Building Bazley's bound for ¹Σ⁺, ³Σ⁺ and ³Π in CHeH⁷⁺ (line with spacings R and 2R, R = 0.8 bohr)

Two electrons move in the continuum around fixed nuclei: C, H and He lie on a line in that order, with spacings R and 2R, where R = 0.8. In atomic units Ĥ = h₁ + h₂ + 1/r₁₂, with h = −∇²/2 − 6/r_C − 1/r_H − 2/r_He. Energies omit the nuclear repulsion, 6/0.8 + 2/1.6 + 12/2.4 = 13.75. The point group is C∞v, of whose rotations about the z axis only multiples of 45° are used to sort the states. In each of the sectors ¹Σ⁺ (totally symmetric), ³Σ⁺ and ³Π (transforming like x), the levels are E₀ ≤ E₁ ≤ …, with each multiplet counted once. Which configurations carry the lower bound on E₀?

Bounds are rounded outwards (lower ones down, upper ones up). Gaps and percentages come from the printed numbers.

The states of h below −2.5 are counted by the eigenvalues above 1 of its Birman–Schwinger kernel. Expanding that in 1518 Sturmians, with a bound on the rest, shows that eigenvalue number 19 is at most 0.966, so there are only 18: 8×σ + 4×π + δ. Gaussian orbitals |i⟩ approximate those, and 7×σ + 3×π + δ more, marked °, allow for correlation. Bounds on their residuals prove h ≥ Σ eᵢ|i⟩⟨i| − 2.5(1 − P), where P projects on all 33. These are the main ones used below, with their radius about the centre of charge, their mean inverse distance from each kind of centre (which shows where they sit) and their e:

orbital | √⟨r²⟩ | ⟨1/r_C⟩ | ⟨1/r_H⟩ | ⟨1/r_He⟩ | e
1σ | 0.680 | 6.00 | 1.26 | 0.42 | −20.093
2σ | 0.716 | 1.54 | 2.07 | 0.57 | −7.421
1π | 1.01 | 1.56 | 1.06 | 0.42 | −6.343
3σ | 1.35 | 1.56 | 0.77 | 0.36 | −5.946
4σ | 1.7 | 0.57 | 0.76 | 1.88 | −5.208
2π | 1.5 | 0.75 | 0.83 | 0.59 | −3.810
6σ | 1.8 | 0.77 | 0.82 | 0.85 | −3.496
3π | 2.1 | 0.74 | 0.61 | 0.33 | −3.190
7σ | 2.5 | 0.73 | 0.48 | 0.28 | −2.980
4π | 2.2 | 0.54 | 0.56 | 0.67 | −2.688
8σ | 2.7 | 0.43 | 0.49 | 0.65 | −2.592
5π° | 1.8 | 1.17 | 0.75 | 0.37 | −1.586
10σ° | 1.6 | 1.11 | 1.73 | 0.90 | −1.354
11σ° | 1.8 | 1.28 | 1.38 | 0.40 | −1.001
7π° | 0.82 | 4.13 | 1.21 | 0.42 | 8.202
14σ° | 0.78 | 4.13 | 1.69 | 0.46 | 8.458
15σ° | 0.80 | 9.74 | 1.23 | 0.42 | 14.004

Without repulsion a configuration has its bare energy, the sum of its e. A state with an electron outside P is only known to lie above −20.093 − 2.5 = −22.593, a ceiling on every bound from these orbitals. Bazley's projection restores part of the repulsion: by Cauchy–Schwarz, 1/r₁₂ is at least the operator that is (Q r₁₂ Q)⁻¹ on a set Q of configurations and 0 elsewhere, so that replacement lowers every level. A bound is set either by an eigenvalue of the matrix inside Q or by something left outside. Q starts from the lowest configuration. Each later step adds the lowest one outside if that holds the bound down, and otherwise the one that gains most at that step. The first few give a certificate: with their bare energies D on a diagonal and a rounded matrix M ≥ Q r₁₂ Q, completing squares in D + M⁻¹ − x leaves as many negative ones as there are eigenvalues below x. That is done with the exact M⁻¹ and shown rounded, without terms under 0.0005, and rounding M and x can leave it a little below the table's row for the same configurations. The conclusions use each table's last row, and not these short certificates.

¹Σ⁺ has 15·16/2 (σ⊗σ) + 7·8/2 (π⊗π) + 2·3/2 (δ⊗δ) = 151 configurations. From above, 128 correlated Gaussians give −36.5901, which leaves 3.5959 to recover from bare (1σ)².

added to Q | its bare energy | bound set by | E₀ ≥ | recovered
(1σ)² | −20.093 − 20.093 = −40.186 | Q's matrix | −37.446 | 76.2%
1σ 15σ° | −20.093 + 14.004 = −6.089 | Q's matrix | −37.378 | 78.1%
1σ 3σ | −20.093 − 5.946 = −26.039 | Q's matrix | −37.306 | 80.1%
1σ 2σ | −20.093 − 7.421 = −27.514 | Q's matrix | −37.270 | 81.1%
1σ 11σ° | −20.093 − 1.001 = −21.094 | Q's matrix | −37.245 | 81.8%
1σ 7σ | −20.093 − 2.980 = −23.073 | Q's matrix | −37.204 | 82.9%
1σ 10σ° | −20.093 − 1.354 = −21.447 | Q's matrix | −37.175 | 83.7%
all 151 |  | Q's matrix | −36.840 | 93.1%

For the first three, with x = −37.316:

rows of M | rows of M⁻¹, to four decimals | diagonal of D + M⁻¹ − x
0.366  −0.063  −0.086 | 2.8845  0.4770  0.2986 | 0.0145
−0.063  0.421  −0.064 | 0.4770  2.4792  0.2140 | 33.7062
−0.086  −0.064  0.933 | 0.2986  0.2140  1.1140 | 12.3910

The quadratic form is about 33.706(v₂ + 0.014v₁ + 0.006v₃)² + 12.390(v₃ + 0.024v₁)² + 0.0007v₁². Outside Q nothing is below 1σ 2σ at −27.514, so E₀ ≥ −37.316, against the table's −37.306.

³Σ⁺ has 15·14/2 (σ⊗σ) + 7·6/2 (π⊗π) + 2·1/2 (δ⊗δ) = 127 configurations. From above, 256 correlated Gaussians give −26.2754, which leaves 1.2386 to recover from bare 1σ 2σ.

added to Q | its bare energy | bound set by | E₀ ≥ | recovered
1σ 2σ | −20.093 − 7.421 = −27.514 | Q's matrix | −26.427 | 87.8%
1σ 6σ | −20.093 − 3.496 = −23.589 | Q's matrix | −26.407 | 89.4%
1σ 4σ | −20.093 − 5.208 = −25.301 | Q's matrix | −26.384 | 91.2%
1σ 10σ° | −20.093 − 1.354 = −21.447 | Q's matrix | −26.366 | 92.7%
2σ 3σ | −7.421 − 5.946 = −13.367 | Q's matrix | −26.360 | 93.2%
2σ 14σ° | −7.421 + 8.458 = 1.037 | Q's matrix | −26.355 | 93.6%
1σ 8σ | −20.093 − 2.592 = −22.685 | Q's matrix | −26.350 | 94.0%
all 127 |  | Q's matrix | −26.289 | 98.9%

For the first three, with x = −26.386:

rows of M | rows of M⁻¹, to four decimals | diagonal of D + M⁻¹ − x
0.921  −0.196  −0.210 | 1.1444  0.1370  0.1291 | 0.0164
−0.196  1.924  −0.305 | 0.1370  0.5479  0.0897 | 3.3449
−0.210  −0.305  2.185 | 0.1291  0.0897  0.4826 | 1.5676

The quadratic form is about 3.345(v₂ + 0.041v₁ + 0.027v₃)² + 1.565(v₃ + 0.080v₁)² + 0.0007v₁². Outside Q nothing is below 1σ 3σ at −26.039, so E₀ ≥ −26.386, against the table's −26.384.

³Π has 15·7 (σ⊗π) + 7·2 (π⊗δ) = 119 configurations. From above, 256 correlated Gaussians give −25.1031, which leaves 1.3329 to recover from bare 1σ 1π.

added to Q | its bare energy | bound set by | E₀ ≥ | recovered
1σ 1π | −20.093 − 6.343 = −26.436 | Q's matrix | −25.278 | 86.9%
1σ 3π | −20.093 − 3.190 = −23.283 | Q's matrix | −25.253 | 88.8%
1σ 5π° | −20.093 − 1.586 = −21.679 | Q's matrix | −25.221 | 91.2%
1σ 2π | −20.093 − 3.810 = −23.903 | Q's matrix | −25.205 | 92.4%
1σ 7π° | −20.093 + 8.202 = −11.891 | Q's matrix | −25.192 | 93.3%
1σ 4π | −20.093 − 2.688 = −22.781 | Q's matrix | −25.182 | 94.1%
1π 3σ | −6.343 − 5.946 = −12.289 | Q's matrix | −25.175 | 94.6%
all 119 |  | Q's matrix | −25.119 | 98.8%

For the first three, with x = −25.224:

rows of M | rows of M⁻¹, to four decimals | diagonal of D + M⁻¹ − x
0.865  −0.208  −0.146 | 1.2340  0.1922  0.1876 | 0.0220
−0.208  1.790  −0.466 | 0.1922  0.6401  0.2269 | 2.5811
−0.146  −0.466  1.438 | 0.1876  0.2269  0.7880 | 4.3330

The quadratic form is about 4.333(v₃ + 0.043v₁ + 0.052v₂)² + 2.569(v₂ + 0.071v₁)² + 0.0009v₁². Outside Q nothing is below 1σ 2π at −23.903, so E₀ ≥ −25.224, against the table's −25.221.

Taking out of the full Q every configuration with an orbital of one symmetry lowers the bounds by:

orbitals | ¹Σ⁺ | ³Σ⁺ | ³Π
σ | 3.346 (to bare (1σ)²) | 1.225 (to bare 1σ 2σ) | 1.317 (to bare 1σ 1π)
π | 0.109 | 0.013 | 1.317 (to bare 1σ 1π)
δ | 0.001 | under 0.001 | 0.014

The full bounds took 31 s. In the vector that attains each (uncertified), the slack comes from the projected repulsion and from replacing h by e. Those two parts reach from the unrounded bound up to that vector's own true energy, and so need not add up to the gap to the Gaussians' upper bound. That gap is also given relative to the ionization energy (the ion's ground energy, from a separate trial function, less this level's upper bound: −20.090 + 36.590 = 16.500 for ¹Σ⁺, −20.090 + 26.275 = 6.185 for ³Σ⁺, −20.090 + 25.103 = 5.013 for ³Π).

sector | leading weights | true − projected repulsion | ⟨h₁ + h₂⟩ − bare | gap
¹Σ⁺ | (1σ)² 0.994, 1σ 3σ 0.0016, 1σ 2σ 0.0012 | 3.5033 − 3.2501 = 0.2532 | 0.0108 | 0.2499 (1.5%)
³Σ⁺ | 1σ 2σ 0.977, 1σ 4σ 0.012, 1σ 3σ 0.0048 | 1.1700 − 1.1623 = 0.0077 | 0.0074 | 0.0136 (0.22%)
³Π | 1σ 1π 0.981, 1σ 3π 0.0073, 1σ 2π 0.0073 | 1.2614 − 1.2505 = 0.0109 | 0.0085 | 0.0159 (0.32%)